Bounds from concavity in the extended Hubbard model of polypyrrole

An infinite chain of C4H3N units is modelled by one π orbital on each of the sites A, B, C, D (carbon); E (NH). Each cell's bonds, with the far end's cell offset in brackets, are of four types:
  α: A–B, C–D, with t = 2.6
  β: B–C, with t = 2.2
  γ: D–A(1), with t = 2.2
  δ: A–E, D–E, with t = 2.1
Coordination numbers are 3 for A and D, and 2 for B, C and E.

  H = Σ_bonds [−t T_ij + V q_i q_j] + Σ_sites [(U/2) q_i² + ε q_i],

with T_ij = Σ_σ (c†_iσ c_jσ + h.c.) and q_i = n_i − Z_i. Here V = 5 and U = 11; ε = 0, Z = 1 on A, B, C and D; ε = −1, Z = 2 on E. Energies are in eV. There are n = 6/5 electrons per site, or 6 per cell, and e is the ground-state energy per site. What do energy bounds at other values of U prove about w = ⟨∂H/∂U⟩ per site, in any ground state at U = 11?

Bounds on e and w are rounded outwards (lower ones down, upper ones up). Gaps come from the printed numbers.

Here w = 0.2⟨q_i² on A and D⟩ + 0.2⟨q_i² on B and C⟩ + 0.1⟨q_i² on E⟩, averaged over equivalent terms. The ground state at U = 11 is a trial state at any other U, so e(U) ≤ e(11) + (U − 11)w. A lower bound at a larger U therefore limits w from below, and one at a smaller U from above.

Lower bounds come from Anderson's argument. In a symmetry-averaged state equivalent terms have equal means, so one cell of H − μ Σ q_i has the same mean as any cluster operator h with the same total coefficient for each type of term. That mean is at least the lowest level of h over all particle numbers, or the sum of these if several clusters share h. The equivalent sites are A ~ D and B ~ C. The coefficients are optimized on the sites C0 D0 E0 A1 (I) and A0 B0 C0 D0 (II), and then on D0 A1 B1 C1 D1 E1 A2, in 0.9 s a point. Sites are named by position, so B1 is site B of cell 1. Upper bounds are from matrix-product states of bond dimension up to 56. The gap between the two is given relative to the energy that the upper bound gains over uncorrelated sites, filled at random so as to minimize just the on-site terms. These have energy 0.

At U = 11, with sites numbered from 1 as listed, the coefficients on four sites, at μ = 1.58, round to
  h on I = −2.57 T_12 − 2.2 T_24 − 4.2 T_23 + 8.81 q_2² + 1.06 q_4² + 2.02 q_1² + 5.5 q_3² + 6.16 q_1 q_2 + 5 q_2 q_4 + 10 q_2 q_3 − 2.58 q_3 − 1.05 q_2 − 0.38 q_4 − 0.13 q_1.
  h on II = −2.63(T_12 + T_34)/2 − 2.2 T_23 + 1.13(q_1² + q_4²)/2 + 8.98(q_2² + q_3²)/2 + 3.84(q_1 q_2 + q_3 q_4)/2 + 5 q_2 q_3 − 1.73(q_1 + q_4)/2 − 3.03(q_2 + q_3)/2.
With 0, 1, 2, … electrons the lowest levels are about 71.77, 29.12, 1.88, −5.64, −6.279, −6.283, −6.284, 0.79, 21.49 on I; 23.71, 8.44, −0.53, −2.85, −4.614, −4.611, −4.11, 1.93, 14.19 on II. The proved minima give e ≥ [−6.2841 − 4.6136]/5 ≥ −2.180.

At U = 22, the coefficients on four sites, at μ = 1.06, round to
  h on I = −2.28 T_12 − 2.2 T_24 − 4.2 T_23 + 21.08 q_2² − 0.05 q_4² + 2.96 q_1² + 11 q_3² + 9.25 q_1 q_2 + 5 q_2 q_4 + 10 q_2 q_3 − 2.06 q_3 − 0.61 q_2 − 0.11 q_4 − 0.02 q_1.
  h on II = −2.92(T_12 + T_34)/2 − 2.2 T_23 + 0.97(q_1² + q_4²)/2 + 19.04(q_2² + q_3²)/2 + 0.75(q_1 q_2 + q_3 q_4)/2 + 5 q_2 q_3 − 1.4(q_1 + q_4)/2 − 2.1(q_2 + q_3)/2.
The levels are about 107.10, 49.54, 12.99, 0.77, −2.784, −2.786, −2.787, 1.94, 37.50 on I; 29.26, 10.99, 0.66, −0.87, −2.287, −2.286, −2.18, 6.08, 22.26 on II. The proved minima give e ≥ [−2.7875 − 2.2870]/5 ≥ −1.015.

The table's other lower bounds, including all those on 7 sites, come from separate certificates that are not shown. Unless stated otherwise, what follows uses the better lower bound in each row.
U | lower bound, 4 sites | lower bound, 7 sites | upper bound | gap
0 | −5.677 | −5.174 | – | –
2.75 | −4.489 | −4.061 | – | –
5.5 | −3.562 | −3.168 | −3.046 | 4.0%
8.25 | −2.773 | −2.429 | – | –
11 | −2.180 | −1.866 | −1.763 | 5.8%
16.5 | −1.427 | −1.190 | – | –
22 | −1.015 | −0.851 | −0.827 | 2.9%
33 | −0.620 | −0.536 | – | –
44 | −0.441 | −0.389 | – | –

The chords from U = 11 are:
  to 0: w ≤ (−1.763 + 5.174)/11 ≤ 0.311
  to 2.75: w ≤ (−1.763 + 4.061)/8.25 ≤ 0.279
  to 5.5: w ≤ (−1.763 + 3.168)/5.5 ≤ 0.256
  to 8.25: w ≤ (−1.763 + 2.429)/2.75 ≤ 0.243
  to 16.5: w ≥ (−1.190 + 1.763)/5.5 ≥ 0.104
  to 22: w ≥ (−0.851 + 1.763)/11 ≥ 0.082
  to 33: w ≥ (−0.536 + 1.763)/22 ≥ 0.055
  to 44: w ≥ (−0.389 + 1.763)/33 ≥ 0.041
So 0.104 ≤ w ≤ 0.243, from U = 16.5 and 8.25. The trial state has 0.162 (uncertified). With four sites the range is 0.068 to 0.328.

At U = 5.5 the best chords go to 8.25 and 2.75: w ≥ (−2.429 + 3.046)/2.75 ≥ 0.224 and w ≤ (−3.046 + 4.061)/2.75 ≤ 0.370, against 0.305 in the trial state.
At U = 22 the best chords go to 33 and 16.5: w ≥ (−0.536 + 0.827)/11 ≥ 0.026 and w ≤ (−0.827 + 1.190)/5.5 ≤ 0.066, against 0.042 in the trial state.
Thus w falls by at least 0.158 from U = 5.5 to 22. Concavity also fills in the table: e(13.75) is at least the average of −1.866 and −1.190, so at least −1.528, and at most −1.763 + 2.75 × (0.243) ≤ −1.094 eV.